The fourth [3,1]S level of four electrons on a many-valley donor of charge 18, by projecting the repulsion

In an isotropic effective-mass model, four electrons with spin and valley labels are bound to a fixed charge Z = 18. In the continuum and in effective hartree, H = Σᵢ(pᵢ²/2 − 18/rᵢ) + Σᵢ<ⱼ 1/rᵢⱼ. The sector [3,1]S has an orbital function of Young symmetry [3,1] (three electrons can share an orbital, but not four), L = 0 and even parity, with multiplets at E₁ ≤ E₂ ≤ …. Enclose E₄.

Bounds and ranges are rounded outwards (lower ends down, upper ends up), with the blocks' levels rounded down. The shares kept and each step's gap come from the printed numbers.

Without repulsion the orbitals lie at −162/n², and [3,1]S begins with 1s³2s at −526.5; 1s³3s at −504; 1s³4s at −496.125; 1s³5s at −492.48; 1s³6s at −490.5. So E₄ ≥ −492.48. As Z → ∞ the fourth level becomes 1s³5s. The hydrogenic Slater integrals of 1s³5s, in units of Z, are F⁰ = 5/8 for 1s²; F⁰ = 756167/20155392, G⁰ = 0.001177 for 1s5s.

For a projector P on pair functions, Cauchy–Schwarz gives 1/r₁₂ ≥ P(P r₁₂ P)⁻¹P (Bazley). With a single function this replaces ⟨1/r₁₂⟩ by 1/⟨r₁₂⟩. At Z = 18 the six pairs of 1s³5s [3,1]S are:
pair | number | ⟨1/r₁₂⟩ | ⟨r₁₂⟩ | share kept
1s² [2]S | 3 | F⁰ = 11.25 | 0.1215 | 73%
1s5s [1,1]S | 2 | F⁰ − G⁰ = 0.6541 | 2.086 | 73%
1s5s [2]S | 1 | F⁰ + G⁰ = 0.6965 | 2.085 | 69%
Summed over pairs, that keeps 26.1 of a repulsion of 35.8.

Let P cover all pairs from 1s–5s, so that an electron outside this set feels no repulsion. Lower all omitted orbitals of each l to the first of them, written for instance ≥6s (Fox). This comparison Hamiltonian splits into blocks. The inner block, with all four in the set, has 105 states, starting at −491.620, −473.873, −467.857 and −465.116. The others have infinitely degenerate levels. Here are the lowest few, one for each symmetry of the core, which is named by its largest component:
1s³ [3]S + ≥6s: −460.288 − 162/36 ≥ −464.788
1s² [2]S + ≥2p, ≥2p: −315.419 − 162/4 − 162/4 ≥ −396.419
No such block undercuts −465.116, so E₄ ≥ −465.116.

Next we add hydrogenic shells or compact orbitals r^(l+j) exp(−36r), j = 0, 1, …, whose one-electron levels are also replaced by lower bounds. Compact (1,1) means one s and one p in all. At each step E₄ lies above the lesser of the two block columns, and below full CI in the same orbitals, all verified in interval arithmetic. Gaps are relative to 34.865, the best CI energy's rise above −492.48, and times leave out the integrals and the other moves.
step | added | states | inner block's fourth level | lowest other block | CI | gap | seconds | other moves tried, and their gaps
1 | 1s–5s | 105 | −465.116 | [3]S + ≥6s at −464.788 | −456.428 | 25% | 0.09 | –
2 | compact (1,1) | 246 | −460.108 | [3]S + ≥6s at −459.785 | −456.647 | 9.9% | 0.09 | 6s: 23%
3 | compact (2,2,1) | 673 | −458.981 | [3]S + ≥6s at −458.667 | −456.876 | 6.0% | 0.2 | 6s: 7.9%
4 | 6s | 1001 | −458.938 | [3]S + ≥7s at −457.473 | −457.505 | 4.1% | 0.2 | compact (3,3,2,1): 4.7%; 2p: 6.0%
5 | compact (3,3,2,1) | 2744 | −458.573 | [3]S + ≥7s at −457.129 | −457.558 | 2.9% | 0.5 | 7s: 4.0%; 2p: 4.1%
6 | compact (5,4,3,2) | 8444 | −458.372 | [3]S + ≥7s at −456.965 | −457.591 | 2.2% | 1.2 | 7s: 2.8%; 2p: 2.9%
7 | compact (7,6,5,4,3) | 53951 | −458.160 | [3]S + ≥7s at −456.778 | −457.615 | 1.6% | 27 | 7s: 2.1%; 2p: 2.2%
Thus −458.160 ≤ E₄ ≤ −457.615, from step 7.

These diagnostics are uncertified, and use unrounded values. The last CI state's repulsion of 33.9 comes mainly from the pair symmetries below. The fourth column is the share that the projection misses in each step's own CI state. The last is how far the fourth inner level, whichever state that then is, falls if this symmetry's repulsion is dropped.
symmetry | pairs | repulsion | missed at steps 1–7 | fall
[2]S | 4.00 | 32.7 | 24%, 6.6%, 3.6%, 3.3%, 2.4%, 1.9%, 1.3% | 33.1
[1,1]S | 2.00 | 1.13 | 31%, 20%, 13%, 3.4%, 1.9%, 0.89%, 0.50% | 1.15
In all 0.43 is missed, 99% of it in [2]S pairs, against a last gap of 0.545. Traces aside, the CI state (in brackets, the inner block's) has 4.000 (4.000) s electrons, and in unscreened orbitals it includes 70% (79%) 1s³5s, 23% (12%) 1s³6s, 5.4% (4.6%) 1s³4s and 0.82% (0.62%) 1s³3s.

The [3,1]S continuum starts at the lowest [3]S level of three electrons, which a separate calculation puts in [−453.06, −453.05]. So E₄ is bound by 4.55 to 5.11. Step 7's other eigenvalues put E₁ in [−483.688, −483.220], E₂ in [−466.592, −466.111] and E₃ in [−460.792, −460.288]. With the inner block's next level in place of its fourth, the lower bound on E₅ first clears −457.615 at step 4, with −457.473, and reaches −456.778 at step 7, which proves E₅ − E₄ ≥ 0.837.

Beyond first order, Δ = E₄ + (38/25)Z² − 1.98637Z lies in [−1.435, −0.889]. Projection and CI at other charges give:
Z = 6 (1s–9s + 25 compact): E₄ in [−43.860, −43.748], Δ in [−1.059, −0.946]
Z = 10 (1s–7s + 25 compact): E₄ in [−133.306, −133.078], Δ in [−1.170, −0.941]